Freezing one spin at a time: a lower bound for 1,4-naphthoquinone in the Hubbard model

The molecule is C₁₀H₆O₂, with the SMILES O=C1C=CC(=O)c2ccccc21. Its 12 heavy atoms, numbered in that order, have one π orbital each, and the 13 bonds are 1–2–3–4–5–6, 7–8–9–10–11–12, 2–12, 5–7 and 7–12. The Hamiltonian is H = −t Σ hᵢⱼ + Σ εᵢnᵢ + U Σ nᵢ↑nᵢ↓, where hᵢⱼ = Σσ (c†ᵢσ cⱼσ + h.c.) hops along a bond. Here t = 1 and U = 1, so energies are in units of t. The site energy εᵢ is −1 on oxygens 1 and 6, and 0 elsewhere.

We bound E₀, the lowest energy of this finite lattice model with 12 π electrons, from below using only 12×12 matrices.

Bounds are rounded outwards (lower ones down, upper ones up), unless marked “about”. Gaps and percentages come from the printed numbers.

The Hückel levels are −2.467, −1.900, −1.777, −1 (three times), −0.133, 0.777, 1, 1.467, 1.669 and 2.364, so 12 free electrons close a shell below a gap of 0.867. Minimizing the one-body part and the interaction separately gives about −18.29. From above, the best determinant found gives −15.168 and a Lanczos vector of spin 0 over 853,776 determinants gives E₀ ≤ −15.368, a correlation energy of 0.200.

Every multiplet has a state with six electrons of each spin. Write H = H↑ + H↓, where H↑ has the up spins' one-body terms and half of the interaction. The down electrons don't move in H↑ (a Falicov–Kimball model), so its minimum is found by freezing them on six atoms, raising those by 0.5, and filling the lowest six levels. H↓ has the same minimum. There are 924 patterns, in 472 symmetry classes, and all were bounded in interval arithmetic in 0.04 s. These are the lowest eight and the highest two. A bond is cut if just one of its ends holds a frozen electron.

frozen on | equivalent patterns | bonds cut | moving electrons there | energy ≥
{2, 3, 5, 8, 9, 11} | 2 | 10 | 2.13 | −7.9646
{2, 3, 5, 7, 9, 11} | 2 | 11 | 2.10 | −7.9645
{2, 4, 5, 8, 9, 11} | 2 | 10 | 2.14 | −7.9623
{2, 4, 5, 7, 9, 11} | 2 | 11 | 2.12 | −7.9595
{2, 3, 4, 5, 8, 10} | 2 | 8 | 2.24 | −7.9418
{2, 3, 4, 5, 8, 11} | 1 | 8 | 2.25 | −7.9415
{2, 4, 5, 7, 8, 11} | 2 | 9 | 2.21 | −7.9412
{2, 3, 5, 7, 8, 11} | 2 | 9 | 2.21 | −7.9412
{1, 6, 7, 9, 10, 12} | 1 | 8 | 3.06 | −7.5188
{1, 6, 7, 8, 9, 12} | 2 | 6 | 3.10 | −7.5148

With {2, 3, 5, 8, 9, 11} frozen, the filled levels are −2.257, −1.713, −1.532, −0.936, −0.845 and −0.682, and the next is 0.147. Before rounding, the filled levels add up to the table's first energy, so E₀ ≥ 2×(−7.9646) = −15.9292. That closes 81% of the distance from −18.29 to the upper bound and leaves 281% of the correlation energy.

Nothing yet makes the frozen and the moving electrons share one density, as the two spins do at Sᶻ = 0 in any multiplet. Adding Σ wᵢ(nᵢ↑ − nᵢ↓) to H↑ and subtracting it from H↓ leaves H unchanged, and keeps the halves mirror images. A moving electron now pays wᵢ and a frozen one −wᵢ. The table gives mean densities per spin and atom for the pattern above, each rounded on its own, and tuned values of w, with w₁ = 0.

equivalent atoms | frozen | moving | trial state | w
1, 6 | 0 | 0.82 | 0.67 | 0
2, 5 | 1 | 0.31 | 0.41 | −0.18
3, 4 | 1/2 | 0.45 | 0.46 | −0.17
7, 12 | 0 | 0.56 | 0.49 | −0.16
8, 11 | 1 | 0.38 | 0.48 | −0.17
9, 10 | 1/2 | 0.48 | 0.48 | −0.17

lowest patterns now | bonds cut | filled levels' sum ≥ | Σw over the pattern | energy ≥
{2, 4, 6, 7, 9, 11} | 13 | −8.5842 | −0.85 | −7.7342
{1, 2, 4, 6, 7, 11} | 10 | −8.4137 | −0.68 | −7.7337
{1, 2, 4, 6, 7, 9} | 10 | −8.4108 | −0.68 | −7.7308
{1, 4, 6, 7, 9, 11} | 11 | −8.3995 | −0.67 | −7.7295
{1, 3, 5, 6, 8, 10} | 9 | −8.4193 | −0.69 | −7.7293
{1, 3, 6, 7, 9, 11} | 11 | −8.3983 | −0.67 | −7.7283

So E₀ ≥ 2×(−7.7342) = −15.4684, and the gap shrinks by 82%, to 50% of the correlation energy. For other U and electron numbers N the same steps give:

U | N | a lowest pattern at w = 0 | bonds cut | E₀ ≥ | with tuned w | E₀ ≤ (determinant)
−4 | 12 | {1, 3, 6, 7, 9, 11} | 11 | −35.466 | −35.031 | −33.134
0.5 | 12 | {2, 3, 5, 8, 9, 11} | 10 | −17.051 | −16.797 | −16.719
2 | 12 | {2, 3, 5, 7, 9, 11} | 11 | −14.069 | −13.331 | −12.124
4 | 12 | {2, 3, 5, 7, 9, 11} | 11 | −11.466 | −10.496 | −8.048
8 | 12 | {2, 3, 5, 7, 9, 11} | 11 | −8.709 | −7.488 | −5.189
16 | 12 | {2, 3, 5, 7, 9, 11} | 11 | −6.603 | −5.083 | −3.617
1 | 10 | {2, 7, 8, 10, 11} | 8 | −15.000 | −14.776 | −14.309
1 | 14 | {2, 5, 7, 8, 9, 11, 12} | 6 | −15.132 | −14.477 | −14.226